He⁺ in a hard sphere with a field gradient and an axial octupole

In atomic units and without spin, H = ½p² − 2/r + 20(2z² − x² − y²) + 5(2z³ − 3x²z − 3y²z) in the continuum ball r < 1, with ψ = 0 at its wall. Enclose E, the lowest level with L_z = 1. Levels are counted within that sector.

Bounds are rounded outwards (lower ones and floors down, upper ones up). Gaps come from the printed numbers.

Split off U = 20(2z² − x² − y²) + 5(2z³ − 3x²z − 3y²z), which is at least −20 − 10 = −30 in the ball. The rest separates, and local energies bound its first levels:
level | orbital | at least | with U = −30
1 | 2p | 6.30 | −23.70
2 | 3d | 13.31 | −16.69
3 | 4f | 21.36 | −8.64
4 | 3p | 25.07 | −4.93
5 | 5g | 30.58 | 0.58
6 | 4d | 37.25 | 7.25
7 | 6h | 40.98 | 10.98
8 | 5f | 50.52 | 20.52

Try f = r(1 − r)Y(1, 1), where Y(ℓ, m) are normalized spherical harmonics with Condon–Shortley signs.
  (2z² − x² − y²)Y(1, 1) = r²[−(2/5)Y(1, 1) + (6√14/35)Y(3, 1)], and ⟨r²⟩ = 5/12.
  (2z³ − 3x²z − 3y²z)Y(1, 1) = r³[−(6√5/35)Y(2, 1) + (2√30/21)Y(4, 1)], and ⟨r³⟩ = 7/24.
With ⟨½p²⟩ = 21/2 and ⟨1/r⟩ = 7/4, E ≤ 10.5 − 3.5 − 10/3 ≤ 3.67, and the variance is 60.32. Temple's bound E ≥ ⟨H⟩ − variance/(ρ − ⟨H⟩) needs a floor ρ under level 2 but above ⟨H⟩, and −16.69 is too low.

To raise it, replace U by sU − 30(1 − s), so that every level rises with s. A floor ρ for one level then stays valid at larger s. There, each negative root of (H − ρ)v = μ(H − ρ)²v in a basis gives a floor ρ + 1/μ for one of the levels below (Lehmann). With 105 polynomials, and each s chosen beforehand from their Ritz values:
s | floor used | new floors, from level 1 | seconds, given the matrices
0.25 | 20.52 for level 8 | −17.01, −8.73, −0.61, 2.19, 9.04, 15.37, 19.65 | 0.005
0.35 | 19.65 for level 7 | −14.39, −5.62, 2.32, 5.25, 12.32, 18.66 | 0.004
0.5 | 18.66 for level 6 | −10.52, −1.04, 6.46, 10.03, 17.12 | 0.004
0.7 | 17.12 for level 5 | −5.45, 4.95, 11.74, 16.51 | 0.007
0.85 | 16.51 for level 4 | −1.72, 9.34, 15.62 | 0.007
1 | 15.62 for level 3 | 1.96, 13.66 | 0.004
With ρ = 13.66 as the floor for level 2, the single function f gives about 3.667 − 60.32/9.993, so E ≥ −2.4. Three orthogonal functions, each normalized, do better:
function | row of H | row of H² | coefficient
r(1 − r)Y(1, 1) | 3.67, 5.91, 0 | 73.77, 211.55, 107.79 | 15
r³(1 − r)Y(3, 1) | 5.91, 29.37, 13.34 | 211.55, 1422.83, 2371.42 | −4
r³(1 − r)(r − 3/4)Y(3, 1) | 0, 13.34, 67.92 | 107.79, 2371.42, 9020.59 | 1
That mixture has ⟨H⟩ ≈ 547.67/242 ≈ 2.26, ⟨H²⟩ ≈ 7260.46/242 ≈ 30.00 and variance 24.9, so 0.0 ≤ E ≤ 2.3.

Lehmann's lower bound is Temple's for the best mixture. Here it and Ritz's upper bound use polynomials in r, x, y and z that vanish at the wall, and Δ ≈ 11.7 is the distance to level 2.
degree | functions | Lehmann from 13.66 | Ritz | gap/Δ | seconds, given the matrices
2 | 1 | −2.4 | 3.7 | 0.52 | 0.003
3 | 3 | 0.6 | 3.4 | 0.24 | 0.004
4 | 6 | 1.2 | 2.3 | 0.094 | 0.004
5 | 10 | 1.79 | 2.05 | 0.022 | 0.004
6 | 15 | 1.85 | 1.99 | 0.012 | 0.004
8 | 28 | 1.9544 | 1.9613 | 5.9e-4 | 0.004
10 | 45 | 1.96043 | 1.96060 | 1.5e-5 | 0.004
12 | 66 | 1.9605771 | 1.9605805 | 2.9e-7 | 0.006
The first floor, −16.69, is below E itself.

The best function has ⟨2z² − x² − y²⟩ ≈ −0.277 (f has −0.167) and ⟨2z³ − 3x²z − 3y²z⟩ ≈ −0.0248 (f has 0), and its largest weights are 0.9347 on Y(1, 1), 0.0589 on Y(3, 1), 0.0032 on Y(2, 1), 0.0017 on Y(5, 1) and 0.0013 on Y(4, 1) (uncertified).

Scaling the applied fields:
factor | steps in s | level 2's floor before | after | lower | upper
0.1 | 1 | 10.31 | 13.52 | 6.0047 | 6.0048
0.3 | 2 | 4.31 | 13.83 | 5.3047 | 5.3048
0.7 | 4 | −7.69 | 12.91 | 3.5503 | 3.5504
1 | 6 | −16.69 | 13.66 | 1.9605 | 1.9606
1.3 | 7 | −25.69 | 13.10 | 0.1592 | 0.1593